Lattice gas on a chain with the infinite-range repulsion 1296/r⁴

Each site of an infinite chain holds at most one classical particle, and every pair at distance r costs V(r) = 1296/r⁴. Bound the least energy per site, E₀, over all configurations of density θ = 4/15, 5/17, 4/13, 7/15 or 6/11.

Bounds, including those on the terms of a sum, are rounded outwards (lower ones down, upper ones up). Values marked “about” are rounded to the nearest, and percentages come from the printed numbers.

Number the particles along the chain. The distance from one to its k-th successor is an integer with mean k/θ. If a potential U is convex, Jensen's inequality says that it costs least when that distance takes only the two nearest integers. Summing over k gives Hubbard's lower bound. Here V is convex, with second differences 1150, 865/16, 7.9486, …, so take U = V.

At θ = 4/15, k = 1 to 4 cost at least (U(3) + 3U(4))/4 ≥ 7.7968, (U(7) + U(8))/2 ≥ 0.4280, (3U(11) + U(12))/4 ≥ 0.0820 and U(15) = 0.0256 per particle. Each further 4 in k adds 15 to the distances, and all those terms add at least 0.0235. The sum, times θ, gives E₀ ≥ 2.2282. Particles at ⌊k/θ⌋ repeat 100100010001000 and have just these distances, so they are a ground state, and the same series, rounded up, gives E₀ ≤ 2.2283. Allowing real distances k/θ would give about 1.8915, which is 15% below that, and keeping only k = 1 would give 2.0791, or 6.7% below. The bound has a kink in θ wherever k/θ is an integer r, so the chemical potential jumps by Σ r[V(r−1) − 2V(r) + V(r+1)], here over r = 15, 30, …, which is about 0.0359.

At θ = 5/17, k = 1 to 5 cost at least (3U(3) + 2U(4))/5 = 11.625, (U(6) + 4U(7))/5 ≥ 0.63182, (4U(10) + U(11))/5 ≥ 0.12138, (2U(13) + 3U(14))/5 ≥ 0.03839 and U(17) ≥ 0.01551 per particle. Each further 5 in k adds 17 to the distances, and all those terms add at least 0.01918. The sum, times θ, gives E₀ ≥ 3.6621. Particles at ⌊k/θ⌋ repeat 10010010001001000 and have just these distances, so they are a ground state, and the same series, rounded up, gives E₀ ≤ 3.6622. Allowing real distances k/θ would give about 3.0872, which is 16% below that, and keeping only k = 1 would give 3.4191, or 6.6% below. The jump in chemical potential is a sum over r = 17, 34, …, which is about 0.0192.

At θ = 4/13, k = 1 to 4 cost at least (3U(3) + U(4))/4 ≥ 13.26562, (U(6) + U(7))/2 ≥ 0.76988, (U(9) + 3U(10))/4 ≥ 0.14658 and U(13) ≥ 0.04537 per particle. Each further 4 in k adds 13 to the distances, and all those terms add at least 0.04169. The sum, times θ, gives E₀ ≥ 4.3905. Particles at ⌊k/θ⌋ repeat 1001001001000 and have just these distances, so they are a ground state, and the same series, rounded up, gives E₀ ≤ 4.3906. Allowing real distances k/θ would give about 3.8685, which is 12% below that, and keeping only k = 1 would give 4.0817, or 7.0% below. The jump in chemical potential is a sum over r = 13, 26, …, which is about 0.0739.

At θ = 7/15, k = 1 to 7 cost at least (6U(2) + U(3))/7 ≥ 71.7142, (5U(4) + 2U(5))/7 ≥ 4.2085, (4U(6) + 3U(7))/7 ≥ 0.8027, (3U(8) + 4U(9))/7 ≥ 0.2484, (2U(10) + 5U(11))/7 ≥ 0.1002, (U(12) + 6U(13))/7 ≥ 0.0478 and U(15) = 0.0256 per particle. Each further 7 in k adds 15 to the distances, and all those terms add at least 0.0483. The sum, times θ, gives E₀ ≥ 36.024. Particles at ⌊k/θ⌋ repeat 101010101010100 and have just these distances, so they are a ground state, and the same series, rounded up, gives E₀ ≤ 36.025. Allowing real distances k/θ would give about 31.045, which is 14% below that, and keeping only k = 1 would give 33.466, or 7.1% below. The jump in chemical potential is a sum over r = 15, 30, …, which is about 0.0359.

At θ = 6/11, k = 1 to 6 cost at least (U(1) + 5U(2))/6 = 283.5, (U(3) + 2U(4))/3 ≥ 8.708, (U(5) + U(6))/2 ≥ 1.536, (2U(7) + U(8))/3 ≥ 0.465, (5U(9) + U(10))/6 ≥ 0.186 and U(11) ≥ 0.088 per particle. Each further 6 in k adds 11 to the distances, and all those terms add at least 0.138. The sum, times θ, gives E₀ ≥ 160.70. Particles at ⌊k/θ⌋ repeat 11010101010 and have just these distances, so they are a ground state, and the same series, rounded up, gives E₀ ≤ 160.71. Allowing real distances k/θ would give about 67.73, which is 58% below that, and keeping only k = 1 would give 154.63, or 3.8% below. The jump in chemical potential is a sum over r = 11, 22, …, which is about 0.172.